First stop band for sound in a laminate of six layers

Longitudinal waves cross an infinite laminate of period 1, obeying −(p u′)′ = λ w u with λ = (2πν)². Its layers have thicknesses d = 0.55, 0.1, 0.05, 0.05, 0.1 and 0.15, moduli p = 1, 5, 5, 10, 1 and 50, and densities w = 2, 2, 3, 2, 2 and 8. Bound the frequencies ν₁ and ν₂ at the edges of the first gap.

Bounds are rounded outwards (lower ones down, upper ones up). Percentages come from the printed numbers, and those after “at least” are rounded down.

The edges are the two lowest antiperiodic eigenvalues λⱼ = 1/xⱼ, and by Hadamard's theorem the period's transfer matrix has (2 + tr T)/4 = Π(1 − λxⱼ). A layer with r = d/p, m = wd and φ² = λrm multiplies (u, pu′) by [[cos φ, r sin φ/φ], [−λm sin φ/φ, cos φ]]. The running product T is a power series with exact rational coefficients, shown here cut short and rounded:

through layer | r | m | T₁₁ | T₁₂ | T₂₁ | T₂₂
1 | 0.55 | 1.1 | 1 − 0.3025λ + 0.015251λ² | 0.55 − 0.055458λ | −1.1λ + 0.11092λ² | 1 − 0.3025λ + 0.015251λ²
2 | 0.02 | 0.2 | 1 − 0.3265λ + 0.018090λ² | 0.57 − 0.062622λ | −1.3λ + 0.17375λ² | 1 − 0.4145λ + 0.027022λ²
3 | 0.01 | 0.15 | 1 − 0.34025λ + 0.020075λ² | 0.58 − 0.067197λ | −1.45λ + 0.22374λ² | 1 − 0.50075λ + 0.036747λ²
4 | 0.005 | 0.1 | 1 − 0.34775λ + 0.021280λ² | 0.585 − 0.069846λ | −1.55λ + 0.25813λ² | 1 − 0.559λ + 0.043597λ²
5 | 0.1 | 0.2 | 1 − 0.51275λ + 0.051104λ² | 0.685 − 0.13193λ | −1.75λ + 0.34385λ² | 1 − 0.686λ + 0.063563λ²
6 | 0.003 | 1.2 | 1 − 0.5198λ + 0.053062λ² | 0.688 − 0.13522λ | −2.95λ + 0.96302λ² | 1 − 1.5098λ + 0.22361λ²

The full, unrounded product has
(2 + tr T)/4 ≈ 1 − 0.5074 λ + 0.06916713 λ² − 0.003523698 λ³ + 9.011196×10⁻⁵ λ⁴ − 1.365982×10⁻⁶ λ⁵ + …

The xⱼ are the Green's operator's eigenvalues, all positive, and Newton's identities give its traces sₙ = Σ xⱼⁿ:
s₁ = Σr Σm/4 = 0.688×2.95/4 = 0.5074
s₂ ≈ 0.5074 s₁ − 0.06916713 × 2 ≈ 0.1191205
s₃ ≈ 0.5074 s₂ − 0.06916713 s₁ + 0.003523698 × 3 ≈ 0.03591743
s₄ ≈ 0.5074 s₃ − 0.06916713 s₂ + 0.003523698 s₁ − 9.011196×10⁻⁵ × 4 ≈ 0.01141276
s₅ ≈ 0.5074 s₄ − 0.06916713 s₃ + 0.003523698 s₂ − 9.011196×10⁻⁵ s₁ + 1.365982×10⁻⁶ × 5 ≈ 0.003687381

Since x₁ ≤ s₁, ν₁ ≥ 0.223 (Lyapunov, Krein). The ratio sₙ/sₙ₋₁ bounds x₁ from below, being a weighted mean of the xⱼ. Likewise the roots of (s₃ − xs₂)(s₅ − xs₄) = (s₄ − xs₃)² are Ritz values, and bound x₁ and x₂ from below. From these s₂ to s₅, x² − 0.422366x + 0.0315440 ≈ 0, so x₁ ≥ 0.32543 and x₂ ≥ 0.0969. Each leaves less of s₅ for the other: x₁⁵ + x₂⁵ ≤ s₅, with x₂ ≤ x₁, gives x₁ ≤ 0.32595 and x₂ ≤ 0.131. The exact traces confirm all four. Without rounding, in terms of ν = 1/(2π√x), and ending at other traces, against a true gap of about 0.20252 (uncertified, from the roots of 2 + tr T):

last trace | ν₁ | ν₂ | share of the gap proved
1 | ≥ 0.223 | ≥ 0.315 | none
2 | [0.270, 0.329] | ≥ 0.322 | none
3 | [0.277, 0.290] | ≥ 0.352 | 30.6%
4 | [0.2784, 0.2808] | [0.390, 0.688] | 53.9%
5 | [0.27877, 0.27899] | [0.441, 0.512] | 80.0%
6 | [0.278820, 0.278839] | [0.468, 0.488] | 93.4%
7 | [0.2788253, 0.2788267] | [0.4780, 0.4828] | 98.3%
8 | [0.2788256, 0.2788259] | [0.4805, 0.4817] | 99.6%
9 | [0.2788257, 0.2788258] | [0.48115, 0.48144] | 99.9%

Nine traces take 35 ms and forbid 0.2788258 < ν < 0.48115, a band 53% as wide as its central frequency. By their upper bounds, the two edges supply at least 64% and 21% of s₁, and 96% and 3.6% of s₃. The travel time is Σ√(rm) ≈ 0.778 + 0.0632 + 0.0387 + 0.0224 + 0.141 + 0.0600, so Bragg's condition gives ν ≈ 0.453, inside the gap.